Two-sided bounds for a Dirac particle in the Gaussian well

In the continuum in three dimensions (ħ = c = 1, unit mass), the radial Dirac equations are G′ + κG/r = (1 + E − V)F and F′ − κF/r = (1 − E + V)G, with V = −0.8e^(−0.02r²). Bound the lowest level above −1 for κ = −1 (1s1/2), κ = −2 (2p3/2) and κ = 1 (2p1/2). Errors are relative to the binding energy 1 − E.

Bounds are rounded outwards (lower ones down, upper ones up). Errors come from the printed numbers.

Eliminating F shows that Q = ∫[(G′ + κG/r)²/(1 + E − V) + (1 − E + V)G²] dr vanishes on an eigenfunction. Its denominator is positive for E > −1, as V ≤ 0. Completing the square with any guess y(r) for −F/G gives Q ≥ ∫(1 + y²)(L − E)G² dr, where L = V + (1 − y² + y′ − 2κy/r)/(1 + y²). So E ≥ inf L. Since Q falls as E rises, any G with Q < 0 at a trial energy under 1 puts a level below it (Talman's minimax). Averages are taken in G². From a simple start, and with coefficients from convex optimization, each step adds the term that does best and can be rounded and proved in interval arithmetic, with near ties going to the shorter formula. A few of the others, picked by rank, are compared with it, using unrounded and uncertified optima. The tables give L at a few radii, the lower bound's error, and the time to round and prove it. Errors are measured from the middle of a validated node count's interval.

Take κ = −1 (1s1/2).
1. With y = 0.2, L = V + (0.96 + 0.4/r)/1.04 ≥ 0.37, tightest at r ≈ 2.4.
2. Adding r/(100 + r²) removes 88% of the error. That gain would be 89% as large with r/√(25 + r²) and 34% with r/(1 + r). The constant drops out. With y = 8.5r/(100 + r²), y′ + 2y/r = 8.5(300 + r²)/(100 + r²)² and L ≥ 0.4375, tightest at r ≈ 3.0.
3. Adding r/(25 + r²) removes 71% of the error. That gain would be 95% as large with r/√(25 + r²) and 2.2% with r/(0.1 + r). With y = 11r/(100 + r²) − 0.716r/(25 + r²), y′ + 2y/r = 11(300 + r²)/(100 + r²)² − 0.716(75 + r²)/(25 + r²)² and L ≥ 0.444, tightest at r ≈ 0 and 3.5.
4. Adding r/(10 + r) removes 66% of the error. That gain would be 88% as large with r/√(4 + r²) and 49% with e^(−0.2r). With y = 8r/(100 + r²) − 1.16r/(25 + r²) + 0.5366r/(10 + r), y′ + 2y/r = 8(300 + r²)/(100 + r²)² − 1.16(75 + r²)/(25 + r²)² + 1.0732(15 + r)/(10 + r)² and L ≥ 0.44576, tightest at r ≈ 1.8 and 4.2.
A node count gives 0.4466610 < E < 0.4466611.
step | L(0.6) | L(1.6) | L(2.7) | L(4.1) | L(6) | error | time
1 | 0.770 | 0.403 | 0.374 | 0.445 | 0.598 | 14% | 10 ms
2 | 0.4534 | 0.4456 | 0.4380 | 0.4462 | 0.4994 | 1.7% | 60 ms
3 | 0.4445 | 0.4459 | 0.4451 | 0.4450 | 0.4692 | 0.48% | 0.1 s
4 | 0.45160 | 0.44586 | 0.44634 | 0.44578 | 0.45263 | 0.16% | 0.2 s
G = r e^(−0.51r) has ⟨V⟩ ≈ −0.65514 and ⟨0.51²/(1.468 − V)⟩ ≈ 0.12305, whose sum is below −0.532, so E ≤ 0.468 (3.9%). G = r e^(−1.15√(r² + 36)) has ⟨V⟩ ≈ −0.67221864 and ⟨(1.15r/√(36 + r²))²/(1.446682 − V)⟩ ≈ 0.11890050, whose sum is below −0.553318, so E ≤ 0.446682 (0.0038%). The Schrödinger equation gives about 0.44911, rest mass included, which these bounds exclude even without the node count.

Take κ = −2 (2p3/2).
1. With y = 0.3, L = V + (0.91 + 1.2/r)/1.09 ≥ 0.523, tightest at r ≈ 3.5.
2. Adding r/(100 + r²) removes 82% of the error. That gain would be 89% as large with e^(−0.2r). The constant drops out. With y = 8.4r/(100 + r²), y′ + 4y/r = 8.4(500 + 3r²)/(100 + r²)² and L ≥ 0.579, tightest at r ≈ 3.8.
3. Adding r/(25 + r²) removes 66% of the error. That gain would be 88% as large with r/√(25 + r²). With y = 10.7r/(100 + r²) − 0.738r/(25 + r²), y′ + 4y/r = 10.7(500 + 3r²)/(100 + r²)² − 0.738(125 + 3r²)/(25 + r²)² and L ≥ 0.5874, tightest at r ≈ 0 and 4.3.
A node count gives 0.5916406 < E < 0.5916407.
step | L(1) | L(2.5) | L(3.7) | L(5.2) | L(8) | error | time
1 | 1.152 | 0.569 | 0.524 | 0.581 | 0.750 | 17% | 20 ms
2 | 0.613 | 0.590 | 0.580 | 0.593 | 0.675 | 3.1% | 60 ms
3 | 0.5894 | 0.5917 | 0.5883 | 0.5905 | 0.6373 | 1.0% | 0.2 s
G = r² e^(−0.63r) has ⟨V⟩ ≈ −0.57559 and ⟨0.63²/(1.608 − V)⟩ ≈ 0.18269, whose sum is below −0.392, so E ≤ 0.608 (4.0%). G = r² e^(−1.18√(r² + 36)) has ⟨V⟩ ≈ −0.59306994 and ⟨(1.18r/√(36 + r²))²/(1.591662 − V)⟩ ≈ 0.18473190, whose sum is below −0.408338, so E ≤ 0.591662 (0.0052%).

Take κ = 1 (2p1/2).
1. With y = −1.29/r + 0.24, y′ − 2y/r = 3.87/r² − 0.48/r and L ≥ 0.516, tightest at r ≈ 3.4.
2. Adding r/(100 + r²) removes 91% of the error. That gain would be 98% as large with r e^(−0.1r). With y = −1.1/r − 0.14 + 10.67r/(100 + r²), y′ − 2y/r = 3.3/r² + 0.28/r − 10.67(100 + 3r²)/(100 + r²)² and L ≥ 0.5725, tightest at r ≈ 1.9 and 4.4.
3. Adding r e^(−0.2r) removes 62% of the error. That gain would be 99% as large with r/(25 + r²). With y = −1.262/r + 0.05 + 11r/(100 + r²) − 0.0881r e^(−0.2r), y′ − 2y/r = 3.786/r² − 0.1/r − 11(100 + 3r²)/(100 + r²)² + 0.01762(5 + r)e^(−0.2r) and L ≥ 0.5759, tightest at r ≈ 2.2 and 4.8.
A node count gives 0.5779466 < E < 0.5779467.
step | L(1) | L(2.3) | L(3.6) | L(5.1) | L(7) | error | time
1 | 0.779 | 0.568 | 0.518 | 0.579 | 0.704 | 15% | 0.1 s
2 | 0.6089 | 0.5740 | 0.5745 | 0.5747 | 0.6088 | 1.3% | 0.2 s
3 | 0.5935 | 0.5761 | 0.5771 | 0.5762 | 0.5887 | 0.48% | 0.3 s
G = r² e^(−0.63r) has ⟨V⟩ ≈ −0.57559 and ⟨(3/r − 0.63)²/(1.594 − V)⟩ ≈ 0.16958, whose sum is below −0.406, so E ≤ 0.594 (3.8%). G = r² e^(−1.18√(r² + 36)) has ⟨V⟩ ≈ −0.59306994 and ⟨(3/r − 1.18r/√(36 + r²))²/(1.577968 − V)⟩ ≈ 0.17103703, whose sum is below −0.422032, so E ≤ 0.577968 (0.0051%).

Without the node counts, the best bounds above put E(−2) − E(−1) between 0.1407 and 0.1460, and E(1) − E(−2) between −0.0158 and −0.0094, which fixes the sign of this spin–orbit splitting.